14 strictly correlated electrons in an exponential cloud with a power-law core

In continuous three-dimensional space, 14 electrons have a density ρ that is the sum of a part ∝ (1 + r²/4)⁻⁵, holding 3, and a part ∝ exp(−r), holding 11. Pairs at distance d repel with w = 1/d. V is the least mean repulsion of any plan, a joint distribution of the 14 positions with density ρ.

Bounds on V are rounded outwards (lower ones down, upper ones up), and percentages come from the printed numbers unless stated otherwise.

A first bound uses only ∫r²ρ = 3·2.4 + 11·12 = 139.2. As Σ_{i<j} d² = 14Σ|r_i|² − |Σr_i|², the mean d² of the 91 pairs is at most (2/13)·139.2 ≈ 21.4, and since w is falling and convex in d², V is at least 91 times w at that d²: V ≥ 19.6.

Upper bounds. The mean number N(r) within r is 1, 2, … at r = 0.741, 1.01, 1.25, 1.48, 1.72, 1.98, 2.26, 2.56, 2.91, 3.31, 3.79, 4.44, 5.46. Cut ρ into 2800 thin shells of equal weight, deal them into 200 equally likely configurations, optimize each one's angles and rotate it at random. Placing electrons at N(r) = t, 1 + t, 2 + t, … for 0 < t < 1 gives V ≤ 27.885, the zigzag t, 2 − t, 2 + t, 4 − t, 4 + t, … gives 27.825, and annealing the deal gives 27.812 (12 s).

Lower bounds. Suppose w ≥ g = u(r) + u(r′) + Σ_{l≤L} K_l(r, r′) P_l(cos θ) at all radii and mutual angles θ, where each kernel K_l is positive semidefinite. Summed over all pairs and self-pairs, its term is a sum of squared multipole moments, which average at least those of ρ (zero for l > 0). So V ≥ 13∫ρu + ½∬ρρK₀ − ½Σ∫ρK_l(r, r). A semidefinite program finds g in 20 radial splines, and interval arithmetic checks it everywhere, lowering it slightly where needed. Gaps to the best plan are relative to its repulsion:
L | unknowns | V ≥ | gap | time | g at r = r′ = 2.3
0 | 210 | 21.117 | 24% | 4 s | 0.217
1 | 420 | 26.678 | 4.1% | 7 s | 0.305 + 0.124 cos θ
2 | 630 | 27.548 | 0.95% | 10 s | 0.332 + 0.164 cos θ + 0.050 P₂
3 | 840 | 27.772 | 0.14% | 13 s | 0.349 + 0.198 cos θ + 0.086 P₂ + 0.026 P₃
4 | 1050 | 27.773 | 0.14% | 17 s | 0.349 + 0.198 cos θ + 0.086 P₂ + 0.026 P₃
Terms of g under 0.0005 in size are left out.

So 27.773 ≤ V ≤ 27.812. What follows is uncertified. In the best plan, multipole fluctuations account for 3% of the unrounded gap (l = 0), 4% (l = 1), 11% (l = 2) and 18% (l = 3). The rest is any other l, w − g on the plan's pairs, and discretization.

The bound's derivative approximates the Kantorovich potential v = δV/δρ; a trap −v would balance the repulsion. The last three columns are averages over the best plan, for an electron at r and for the count within r:
r | N(r) | ρ | v − v(7.6) | r² × outward force | distance to nearest neighbour | count's variance
0.4 | 0.20 | 0.69 | 4.93 | 0.12 | 1.4 | 0.2
0.6 | 0.60 | 0.56 | 4.74 | 0.37 | 1.4 | 0.2
1 | 1.95 | 0.32 | 4.25 | 1.33 | 1.4 | 0.5
1.4 | 3.64 | 0.17 | 3.71 | 2.64 | 1.5 | 0.3
1.7 | 4.90 | 0.11 | 3.31 | 3.71 | 1.7 | 0.9
2.1 | 6.44 | 0.065 | 2.83 | 5.05 | 1.8 | 1.2
2.5 | 7.80 | 0.040 | 2.41 | 6.25 | 2.1 | 0.5
3 | 9.25 | 0.023 | 1.95 | 7.49 | 2.4 | 0.7
3.6 | 10.63 | 0.012 | 1.50 | 8.64 | 2.9 | 0.4
4.4 | 11.95 | 0.0054 | 1.04 | 9.76 | 3.5 | 0.4
6.2 | 13.41 | 0.00089 | 0.344 | 11.22 | 4.9 | 0.4
7.6 | 13.79 | 0.00022 | 0 | 11.78 | 6.3 | 0.2

How closely the rounded series for g follow w at r = r′ = 2.3 (rounded and not yet lowered, they can slightly exceed it):
θ | w | L = 1 | L = 2 | L = 4
15° | 1.665 | 0.425 | 0.535 | 0.639
30° | 0.840 | 0.412 | 0.505 | 0.583
45° | 0.568 | 0.393 | 0.460 | 0.506
60° | 0.435 | 0.367 | 0.408 | 0.426
75° | 0.357 | 0.337 | 0.354 | 0.357
90° | 0.307 | 0.305 | 0.307 | 0.306
105° | 0.274 | 0.273 | 0.270 | 0.272
120° | 0.251 | 0.243 | 0.244 | 0.251
150° | 0.225 | 0.198 | 0.221 | 0.223
180° | 0.217 | 0.181 | 0.218 | 0.211

Each program's dual is a relaxed pair distribution. In any plan 14 + 2⟨Σ_{i<j} P_l(cos θ)⟩ is a mean square, but these distributions need to keep it nonnegative only for l ≤ L:
l | L = 1 | L = 2 | L = 4 | plan
1 | 0.1 | 0.2 | 0.3 | 0.3
2 | −71 | 1.1 | 0.5 | 0.6
3 | 31 | −58 | 5 | 6
4 | 71 | 76 | 3 | 5
5 | −7 | −1.2 | 30 | 25
6 | −24 | 49 | 13 | 20